How small can Ba¹⁸⁺ be?

Ba¹⁸⁺ (strontium-like barium) has 38 electrons and a fixed nucleus, with H = Σᵢ(−½∇ᵢ² − 56/rᵢ) + W (continuum, nonrelativistic, atomic units), where W sums 1/rᵢⱼ over 703 pairs. What do bounds on energies prove about ⟨Σrᵢ⟩, ⟨Σrᵢ²⟩ and ⟨Σ1/rᵢ²⟩ in an exact ground state, of energy E?

Bounds are rounded outwards (lower ones down, upper ones up), as are the two percentages that pin ⟨Σ1/rᵢ²⟩. The gap and percentages come from the printed numbers.

The Hartree–Fock determinant [Kr] 4d² ³F gives E ≤ −7757. So for an observable A and any number t, a lower bound L on H + tA gives, in the ground state, t⟨A⟩ ≥ L − E ≥ L + 7757. Smearing the 38 electrons to Gaussians of width s lowers their repulsion, and their difference from a screening charge (charges q shaped like exp(−r²/a²)) has a positive Coulomb energy. Dropping that square gives Onsager's inequality W ≥ Σᵢu(rᵢ) − D, with u(r) = maxₛ[Σq erf(r/√(a² + s²))/r − 1/(√(2π)s)] and D = ΣΣqq′/√(π(a² + a′²)). That leaves independent electrons, whose lowest levels we add up. At t = 0, (q, a) = (1.7, 0.026), (6, 0.077), (16.8, 0.21), (13.5, 0.55) gives D ≤ 2347.97 (the unrounded sum of self-energies near 44.3, 187, 536, 132 and cross terms near 142, 152, 47.0, 509, 165, 435). At a few radii, with one term for each Gaussian and the smeared electron's self-energy last, adding the terms as rounded:

r | best s | u(r) | screened charge 56 − ru
0.02 | 0.020 | 52 + 83 + 90 + 28 − 20 = 233 | 51.3
0.05 | 0.029 | 31.6 + 73.2 + 87.8 + 27.6 − 13.8 = 206.4 | 45.7
0.1 | 0.044 | 16.9 + 53.4 + 82.4 + 27.3 − 9.1 = 170.9 | 38.9
0.2 | 0.073 | 8.5 + 29.8 + 66.9 + 26.3 − 5.5 = 126.0 | 30.8
0.5 | 0.18 | 3.40 + 12.00 + 33.24 + 21.01 − 2.22 = 67.43 | 22.3
1 | 0.39 | 1.70 + 6.00 + 16.78 + 13.01 − 1.02 = 36.47 | 19.5
2 | 0.88 | 0.85 + 3.00 + 8.39 + 6.71 − 0.45 = 18.50 | 19.0

Lower bounds on the filled levels of −½∇² − 56/r + u are 1s² −1341.85, 2s² −224.06, 2p⁶ −213.62, 3s² −61.33, 3p⁶ −56.68, 3d¹⁰ −47.82, 4s² −23.87, 4p⁶ −22.03, 4d² −18.70, so E ≥ −5571.80 − 2347.97 ≥ −7920. That gap, 163 or 2.1% of the upper bound's size, gets divided by t, so t can't be small, while a large t distorts the atom.

The virial theorem puts the kinetic energy at T ≤ 7920. Hardy's inequality gives ⟨Σ1/rᵢ²⟩ ≤ 8T ≤ 63360. Filling oscillator shells, 2 × 1.5 + 6 × 2.5 + 12 × 3.5 + 18 × 4.5 = 141, gives ⟨Σrᵢ²⟩ ≥ 141²/2T ≥ 1.25. Filling hydrogenic ones gives ⟨Σ1/rᵢ⟩ ≤ 2√((2/2 + 8/8 + 18/18 + 10/32)T) ≤ 324, so ⟨Σrᵢ⟩ ≥ 38²/324 ≥ 4.4. Adding tA to the one-electron potential, and refitting the screening, gives, around the best t:

A | t | L | ⟨A⟩
Σ1/rᵢ² | −0.015 | −8179 | ≤ 28134
Σ1/rᵢ² | −0.03 | −8479 | ≤ 24067
Σ1/rᵢ² | −0.07 | −9616 | ≤ 26558
Σ1/rᵢ² | 0.03 | −7491 | ≥ 8866
Σ1/rᵢ² | 0.07 | −7041 | ≥ 10228
Σ1/rᵢ² | 0.15 | −6385 | ≥ 9146
Σrᵢ | 70 | −7150 | ≥ 8.6
Σrᵢ | 150 | −6380 | ≥ 9.1
Σrᵢ | 300 | −5149 | ≥ 8.6
Σrᵢ² | 70 | −7584 | ≥ 2.47
Σrᵢ² | 150 | −7297 | ≥ 3.06
Σrᵢ² | 300 | −6901 | ≥ 2.85

With the term 150r², (q, a) = (1.7, 0.026), (5.7, 0.075), (17.9, 0.21), (12.8, 0.35) gives D ≤ 2762.28 and, per electron, the lower bounds 1s² −1324.75, 2s² −206.45, 2p⁶ −196.23, 3s² −37.02, 3p⁶ −32.99, 3d¹⁰ −25.83, 4s² 23.36, 4f⁸ 23.69, so H + tA ≥ −4533.82 − 2762.28 ≥ −7297. Hence ⟨Σrᵢ²⟩ ≥ (−7297 + 7757)/150 ≥ 3.06. Compared with t = 0, this filling has 8 more in 4f, with 6 fewer in 4p and 2 fewer in 4d.

With the term 150r, (q, a) = (1.5, 0.025), (5.3, 0.07), (16.1, 0.19), (15, 0.32) gives D ≤ 2844.35 and, per electron, the lower bounds 1s² −1316.16, 2s² −187.84, 2p⁶ −179.36, 3s² −7.27, 3p⁶ −4.04, 3d¹⁰ 1.39, 4s² 57.10, 4f⁸ 57.40, so H + tA ≥ −3535.64 − 2844.35 ≥ −6380. Hence ⟨Σrᵢ⟩ ≥ (−6380 + 7757)/150 ≥ 9.1.

The term −0.03/r² lowers the effective l of s states to √(¼ − 0.06) − ½ = −0.064. Then (q, a) = (1.7, 0.024), (6, 0.074), (16.9, 0.21), (13.3, 0.54) gives D ≤ 2380.73 and, per electron, the lower bounds 1s² −1556.43, 2s² −245.35, 2p⁶ −218.85, 3s² −65.60, 3p⁶ −57.64, 3d¹⁰ −48.18, 4s² −25.07, 4p⁶ −22.33, 4d² −18.84, so H + tA ≥ −6097.30 − 2380.73 ≥ −8479. Hence ⟨Σ1/rᵢ²⟩ ≤ (−8479 + 7757)/(−0.03) ≤ 24067.

For comparison, per electron in the determinant's (not canonical) orbitals:

subshell | ⟨1/r²⟩ | ⟨r⟩ | ⟨r²⟩
1s | 6173 | 0.0271 | 0.000984
2s | 665 | 0.116 | 0.0158
2p | 222 | 0.0988 | 0.0119
3s | 139 | 0.303 | 0.105
3p | 45.9 | 0.293 | 0.0995
3d | 25.8 | 0.264 | 0.0818
4s | 36.3 | 0.657 | 0.483
4p | 11.9 | 0.669 | 0.504
4d | 6.40 | 0.686 | 0.537
sum over all 38 | 15976 | 12.6 | 6.79

So ⟨Σ1/rᵢ²⟩, of which 1s supplies 77%, is pinned between 64% and 151% of the determinant's value. The bound on ⟨Σrᵢ⟩ reaches 72% (from T alone, 35%), and that on ⟨Σrᵢ²⟩, of which 4p supplies 45%, reaches 45% (from T alone, 18%). Neither gets an upper bound, since for t < 0 the energy is unbounded below.